The ground-state spin of Cr₉ as a 9-site fragment of the face-centred cubic lattice

All 9 sites are Cr³⁺ (s = 3/2). H = Σ J Sᵢ·Sⱼ over 14 bonds (model values, cm⁻¹):
J = 20 on 1–2, 1–3, 2–4, 3–4, 3–5, 3–7, 4–5, 4–9, 5–6, 5–7, 5–8, 5–9, 6–8, 7–9
Without diagonalizing, which total spin from 1/2 to 27/2 has the least energy E(S)? M is the total Sᶻ.

Bounds are rounded outwards (lower ones down, upper ones up) unless marked “about”. Differences and the percentage come from the printed bounds.

Lieb–Mattis fails on the loop 3–4–5–3, with its 3 antiferromagnetic bonds. A best collinear state turns 2, 3, 5, 9 down and frustrates 3–5, 5–9, 6–8, for an energy −630 + 2×135 = −360 and |M| = 3/2.

S(A) sums the spins on the sites A, and a ⊗ b → c gives the sizes of two spins and of their sum. In a coupled state Sᵢ acts as gᵢS(A) (projection theorem), with g = 1 at first. Joining A to B adds the energy K times the product S(A)·S(B), where K = Σ J gᵢgⱼ over the bonds between them:
  Align S(2,3,9) to 9/2: g = 1/3.
  Align S(4,7) to 3: g = 1/2.
  S₆ with S₈, 3/2 ⊗ 3/2 → 1: product (2 − 3.75 − 3.75)/2 = −2.75, K = 20, energy −55; g scales by 1/2 and 1/2.
  S₁ with S(2,3,9), 3/2 ⊗ 9/2 → 3: product (12 − 3.75 − 24.75)/2 = −8.25, K = 2×20×(1/3) = 40/3, energy −110; g scales by (3.75 − 8.25)/12 = −3/8 and 11/8.
  S(1,2,3,9) with S(4,7), 3 ⊗ 3 → 1: product (2 − 12 − 12)/2 = −11, K = 5×20×(11/24)×(1/2) = 275/12, energy −3025/12; g scales by 1/2 and 1/2.
  S(1,2,3,4,7,9) with S(6,8), 1 ⊗ 1 → 2: product (6 − 2 − 2)/2 = 1, K = 0, energy 0; g scales by 1/2 and 1/2.
  S(1,2,3,4,6,7,8,9) with S₅, 2 ⊗ 3/2 → 1/2: product (0.75 − 6 − 3.75)/2 = −4.5, K = 2×20×(11/96) + 2×20×(1/8) + 2×20×(1/4) = 235/12, energy −88.125.
So min E ≤ −55 − 110 − 3025/12 − 88.125 = −12125/24, with S = 1/2. A matrix-product state certifies E(1/2) ≤ −520.72. Any sector with a lower bound above that is out.

Split H − 40M into solvable pieces, whose minima add up to a lower bound. M′ is a piece's own M:
  20 S₇·S₉ − 40M′ is least at 3/2 ⊗ 3/2 → 1: 20×(−2.75) − 40×1 = −95
  10 S(3,5,7)² is least at spin 1/2: 10×0.75 = 7.5; likewise S(4,5,9)²
  10 S(5,6,8)² − 40M′ is least at spin 3/2: 10×3.75 − 40×(3/2) = −22.5
  20 S(1,4)·S(2,3) − 40M′ is least at 3 ⊗ 3 → 1: 20×(−11) − 40×1 = −260
The pieces' fields total 40 on every site. Subtract the squares' s(s+1) terms, 337.5. The sum is −95 + 2×7.5 − 22.5 − 260 − 337.5 = −700, so at M = S, E(S) ≥ −700 + 40S. That reaches −520.72 at S ≈ 4.48, and excludes S ≥ 9/2.

A moment bound minimizes ⟨H⟩ requiring only ⟨O†O⟩ ≥ 0 for spin polynomials O of a given degree (at degree 3, scalars and vectors on connected sites), and that S² acts as S(S+1) in the moments used. Optimality adds two facts about a sector's lowest state: ⟨[H, Sᵢ·Sⱼ×Sₖ]⟩ = 0, and ⟨[O, [H, O]]⟩ ≥ 0 for O = Σ c Sᵢ·Sⱼ. Certified bounds on E(S) (costs are for S = 1/2), with a dash where one wasn't run:
S | multiplets | degree 1 (17 moments, <0.1 s) ≥ | degree 2 (264, 0.1 s) ≥ | + optimality (264, 0.2 s) ≥ | + degree 3 (1215, 1 s) ≥ | trial ≤
1/2 | 2400 | −670.55 | −525.02 | −524.21 | −521.66 | −520.72
3/2 | 4269 | −671.81 | −518.47 | −517.76 | −514.83 | −511.12
5/2 | 5256 | −664.07 | −503.12 | – | – | –
7/2 | 5300 | −647.79 | −479.23 | – | – | –
9/2 | 4600 | −623.03 | −446.64 | – | – | –
The spins not listed are already excluded.

Degree 1 removes none; degree 2 removes S = 3/2, 5/2 and 7/2. E(1/2) is enclosed to 0.94 cm⁻¹ (0.18% of 520.72). So the ground state has S = 1/2, and not the collinear 3/2. The lowest level of another spin lies between −514.83 + 520.72 = 5.89 and −511.12 + 521.66 = 10.54 cm⁻¹ higher. In H − hM, no higher spin crosses before h = 5.89 cm⁻¹, about 6.3 T at g = 2 (0.9337 cm⁻¹ per tesla).

Uncertified, symmetrized ⟨Sᵢ·Sⱼ⟩ at S = 1/2 in the last relaxation (trial state in brackets), for one bond of each symmetry class: −3.00 (−3.03) on 1–2, −2.75 (−2.73) on 1–3, −2.44 (−2.42) on 3–4, −0.51 (−0.54) on 3–5, −2.50 (−2.44) on 3–7, −1.31 (−1.12) on 5–6, −0.65 (−0.77) on 5–7, −2.49 (−2.75) on 6–8, −2.74 (−2.63) on 7–9.